Three lower bounds compared for a linear rotor in an axial field

(a) A linear rotor has H = L² + V with V = −cos²θ + (1/4) cos³θ, in units of its rotational constant. E₀ is its lowest energy with L_z = 2. Bound E₀ by a solvable potential, by a factorization and by Temple's inequality.
(b) As in (a), with V = −cos²θ + 4 cos³θ.

Bounds are rounded outwards (lower ones down, upper ones up), and energy variances are rounded up. Gaps, percentages and ratios of misses come from the rounded numbers as printed.

(a) Writing ψ = f(θ) sin²θ e^(2iϕ) turns H into −∇² + V on f, where ∇²f = f″ + 5f′ cot θ, with weight sin⁵θ, and V gains the constant 6. With c = cos θ ∈ [−1, 1] and the constant 6 included, V = c³/4 − c² + 6.

Without V, level n is n(n + 5). Since
  V − 19/4 = c³/4 − c² + 5/4 = (c + 1)[(1 − c)(1 − c/4) + 1/4] ≥ 0
min–max gives E₀ ≥ 19/4.

For real W(θ), integrating ‖f′ + Wf‖² by parts gives H = A†A + U, with A = d/dθ + W and U = V + div W − W², where div W = W′ + 5W cot θ. As A†A ≥ 0, E₀ ≥ inf U, and a number lies under U if the difference can be written with no negative term. With W = (bc² + ac) sin θ, U = b²c⁶ + 2abc⁵ + (a² − b²)c⁴ + (−2ab + 8b + 1/4)c³ + (−a² + 7a − 1)c² − 2bc + 6 − a, and inf U is largest near a = 0.162 and b = −0.0191. For W = (c/6 − c²/48) sin θ,
  div W = −c³/6 + 7c²/6 + c/24 − 1/6 and W² = −c⁶/2304 + c⁵/144 − 7c⁴/256 − c³/144 + c²/36
  U = c⁶/2304 − c⁵/144 + 7c⁴/256 + 13c³/144 + 5c²/36 + c/24 + 35/6
  U − 1457/250 = (125/1536)(c + 32/125)² + c²(c + 1)[(c + 1)[(1/2304)(c − 9)² + 17/2304] + 5/384] + c²/512 ≥ 0
so E₀ ≥ 1457/250 = 5.828.

Let E₁ be the next level in this sector. Without V, level n is n(n + 5). Since
  V − 19/4 = c³/4 − c² + 5/4 = (c + 1)[(1 − c)(1 − c/4) + 1/4] ≥ 0
min–max gives E₁ ≥ 6 + 19/4 = 43/4. If E₁ ≥ ρ, then (H − E₀)(H − ρ) ≥ 0, so a state of mean energy η < ρ and variance σ² gives Temple's bounds η − σ²/(ρ − η) ≤ E₀ ≤ η.

For f = 1, (H − 6)f = c³/4 − c². Averaging over the normalized measure, ⟨cⁿ⁺²⟩/⟨cⁿ⟩ = (n + 1)/(n + 7) and odd moments vanish, so ⟨c²⟩ = 1/7, ⟨c⁴⟩ = 1/21 and ⟨c⁶⟩ = 5/231. Then
  (f, (H − 6)f) = ⟨c³/4 − c²⟩ = −1/7
  ‖(H − 6)f‖² = ⟨c⁶/16 − c⁵/2 + c⁴⟩ = 5/3696 + 1/21 = 181/3696
so η = 6 − 1/7 = 41/7 and σ² = 181/3696 − (1/7)² = 739/25872. Thus E₀ ≥ 41/7 − (739/25872)/(43/4 − 41/7) > 5.8513.

So 5.8513 ≤ E₀ ≤ 5.8572, a gap of 0.083% of the height above the bottom of the well (7.10). Numerically (uncertified) E₀ ≈ 5.85497. On the same scale the lower bounds 4.7500, 5.8280 and 5.8513 miss it by 16%, 0.38% and 0.052%, and the upper by 0.031%. Here Temple's inequality comes 0.02697/0.00367 ≈ 7.3 times closer than the factorization.

(b) With c = cos θ ∈ [−1, 1] and the constant 6 included, V = 4c³ − c² + 6.

Without V, level n is n(n + 5). Since
  V − 1 = 4c³ − c² + 5 = (c + 1)[4(c − 5/8)² + 55/16] ≥ 0
min–max gives E₀ ≥ 1.

With W = (bc² + ac) sin θ, U = b²c⁶ + 2abc⁵ + (a² − b²)c⁴ + (−2ab + 8b + 4)c³ + (−a² + 7a − 1)c² − 2bc + 6 − a, and inf U is largest near a = 0.428 and b = −0.323. For W = (2c/5 − 2c²/5) sin θ,
  div W = −16c³/5 + 14c²/5 + 4c/5 − 2/5 and W² = −4c⁶/25 + 8c⁵/25 − 8c³/25 + 4c²/25
  U = 4c⁶/25 − 8c⁵/25 + 28c³/25 + 41c²/25 + 4c/5 + 28/5
  U − 273/50 = (c + 1/3)²[(c + 2/3)²[(4/25)(c − 2)² + 92/225] + (1519/3600 − 28c/225)] + (1/16)(c + 529/675)² + 11/3750 ≥ 0
so E₀ ≥ 273/50 = 5.46.

Without V, level n is n(n + 5). Since
  V − 1 = 4c³ − c² + 5 = (c + 1)[4(c − 5/8)² + 55/16] ≥ 0
min–max gives E₁ ≥ 6 + 1 = 7.

For f = 1 − c/4, (H − 6)f = −c⁴ + 17c³/4 − c² − 3c/2. Averaging over the normalized measure, ⟨cⁿ⁺²⟩/⟨cⁿ⟩ = (n + 1)/(n + 7) and odd moments vanish, so ⟨c²⟩ = 1/7, ⟨c⁴⟩ = 1/21, ⟨c⁶⟩ = 5/231 and ⟨c⁸⟩ = 5/429. Then
  ‖f‖² = ⟨c²/16 − c/2 + 1⟩ = 1/112 + 1 = 113/112
  (f, (H − 6)f) = ⟨c⁵/4 − 33c⁴/16 + 9c³/2 − 5c²/8 − 3c/2⟩ = −11/112 − 5/56 = −3/16
  ‖(H − 6)f‖² = ⟨c⁸ − 17c⁷/2 + 321c⁶/16 − 11c⁵/2 − 47c⁴/4 + 3c³ + 9c²/4⟩ = 5/429 + 535/1232 − 47/84 + 9/28 = 9985/48048
so η = 6 + (−3/16)/(113/112) = 657/113 and σ² = (9985/48048)/(113/112) − (21/113)² < 0.172. Thus E₀ ≥ 657/113 − 0.172/(7 − 657/113) > 5.669.

So 5.669 ≤ E₀ ≤ 5.815, a gap of 1.4% of the height above the bottom of the well (10.8). Numerically (uncertified) E₀ ≈ 5.8043. On the same scale the lower bounds 1.000, 5.460 and 5.669 miss it by 44%, 3.2% and 1.3%, and the upper by 0.099%. Here Temple's inequality comes 0.3443/0.1353 ≈ 2.5 times closer than the factorization.